Density-matrix conditions for a 10-site piece of the square lattice in the Hubbard model

The sites, with one orbital each, lie on a square grid:

 1   2   3   4
 5       6   7
 8   9  10

The 11 nearest-neighbour bonds are 1–2–3–4, 6–7, 8–9–10, 1–5, 3–6, 4–7, 5–8 and 6–10. The Hamiltonian is H = −t Σ hᵢⱼ + U Σ nᵢ↑nᵢ↓, where hᵢⱼ = Σσ (c†ᵢσ cⱼσ + h.c.) hops along a bond. Here t = 1 and U = 8, so energies are in units of t.

We bound E₀, the lowest energy of this finite lattice model with 10 electrons and any spin, by minimizing ⟨H⟩ under conditions that every two-electron density matrix obeys. The dual solutions are verified in interval arithmetic.

Bounds are rounded outwards (lower ones down, upper ones up). Gaps, gains and their percentages come from the printed numbers.

The one-electron levels are ±2.335, ±1.715, ±1.450, ±0.661 and ±0.261, so 10 free electrons close a shell below a gap of 0.522. The best determinant found, which breaks spin symmetry with |n↑ − n↓| up to 0.94, gives E₀ ≤ −2.681 and a Lanczos vector of spin 0 over 63,504 determinants gives E₀ ≤ −3.499, a correlation energy of 0.818.

Averaged over spin rotations and the symmetry (1↔9, 2↔10, 3↔6, 4↔7, 5↔8), the one- and two-electron density matrices have 1355 distinct entries, which fix ⟨H⟩ and are tied by ⟨Σnᵢ⟩ = 10 and ⟨c†c(Σnᵢ − 10)⟩ = 0. Condition D asks for ⟨A†A⟩ ≥ 0 for every combination A of products cc, which gives blocks of 55 singlet and 45 triplet pairs. Alone, it lets all 45 electron pairs take the ground state of two electrons with the one-body terms divided by 9. That energy is at least −0.4682 for a singlet and −0.4500 for a triplet, so E₀ ≥ 45×(−0.4682) = −21.0690. This puts 8.20 electrons in one orbital.

Q does the same for c†c†, and G for c†c less a constant, with 100 charge and 100 spin operators. T1 and T2 ask for ⟨A†A + AA†⟩ ≥ 0 with A made of ccc or of c†cc, in which three-electron terms cancel. Here their terms lie on at most two sites or on one of the 14 connected triples. Symmetry splits the blocks further.

conditions | largest block | seconds | E₀ ≥ | gap/correlation energy
DQ | 30 | 1.1 | −7.022 | 431%
DG | 50 | 3.0 | −4.171 | 82%
DQG | 50 | 4.3 | −4.103 | 74%
DQG + T1 | 59 | 3.4 | −3.928 | 52%
DQG + T2 terms within a bond | 50 | 3.1 | −4.083 | 71%
DQG + T2 terms on any two sites | 140 | 4.8 | −3.700 | 25%
DQG + T1 + T2 | 182 | 11 | −3.650 | 18%

The optima found violate the missing conditions by these lowest eigenvalues, for A with a unit vector of coefficients over distinct products of spin orbitals.

optimum | Q (singlet, triplet) | G (charge, spin) | T1 (spin ½, 3/2) | T2 (spin ½, 3/2)
D | −3.7, −3.7 | −12, −33 | −3.0, −2.0 | −14, −14
DQ | imposed | −1.2, −1.1 | −0.18, −0.11 | −1.2, −1.0
DG | −0.064, −0.024 | imposed | −0.051, −0.044 | −0.079, −0.081
DQG | imposed | imposed | −0.026, −0.036 | −0.066, −0.086
DQG + T1 | imposed | imposed | imposed | −0.051, −0.067

A most violated T2 operator at the DQG optimum has 0%, 97% and 3% of its weight on one, two and three sites. Of the 0.453 that T1 and T2 gain together, T1 alone brings 39% and T2 within bonds 4%. Taking one block out of DQG lowers its unrounded bound by 0.338 for G's spin block, 0.149 for G's charge block, 0.060 for D's singlets and 0.060 for Q's singlets, and by under 0.001 for D's triplets or Q's triplets. Some of the uncertified optimal moments compare with the symmetry-averaged trial state's as follows.

moment | DQ | DQG | all five | trial state
⟨n₁↑n₁↓⟩ | 0.031 | 0.038 | 0.039 | 0.037
⟨n₂↑n₂↓⟩ | 0.032 | 0.038 | 0.039 | 0.037
⟨n₃↑n₃↓⟩ | 0.031 | 0.045 | 0.047 | 0.045
⟨n₄↑n₄↓⟩ | 0.029 | 0.033 | 0.035 | 0.034
⟨n₅↑n₅↓⟩ | 0.031 | 0.038 | 0.038 | 0.037
⟨h₁₂⟩ | 0.838 | 0.691 | 0.670 | 0.656
⟨h₁₅⟩ | 1.042 | 0.690 | 0.643 | 0.607
⟨h₂₃⟩ | 1.041 | 0.685 | 0.626 | 0.585
⟨h₃₄⟩ | 0.773 | 0.589 | 0.572 | 0.520
⟨h₃₆⟩ | 0.342 | 0.518 | 0.508 | 0.487
⟨S₁·S₂⟩ | −0.787 | −0.449 | −0.423 | −0.437
⟨S₁·S₅⟩ | −1.190 | −0.455 | −0.398 | −0.386
⟨S₂·S₃⟩ | −1.202 | −0.426 | −0.365 | −0.358
⟨S₃·S₄⟩ | −0.753 | −0.355 | −0.369 | −0.344
natural occupation 4 | 1.635 | 1.326 | 1.292 | 1.273
natural occupation 5 | 1.515 | 1.150 | 1.122 | 1.081
natural occupation 6 | 0.485 | 0.850 | 0.876 | 0.919
natural occupation 7 | 0.365 | 0.674 | 0.708 | 0.727

As the electron number N varies, the first three rungs give these lower bounds.

N | best determinant | trial spin | E₀ ≤ | DQ | DG | DQG | last gap/correlation energy
6 | −6.326 | 0 | −7.838 | −9.715 | −8.372 | −8.317 | 32%
7 | −5.562 | 1/2 | −7.304 | −10.102 | −8.389 | −8.227 | 53%
8 | −4.645 | 0 | −6.438 | −10.003 | −7.935 | −7.652 | 68%
9 | −3.688 | 1/2 | −4.963 | −9.223 | −6.785 | −6.494 | 120%
10 | −2.681 | 0 | −3.499 | −7.022 | −4.171 | −4.103 | 74%
11 | 4.312 | 1/2 | 3.037 | −1.223 | 0.223 | 1.506 | 120%
12 | 11.355 | 0 | 9.562 | 5.997 | 5.547 | 8.348 | 68%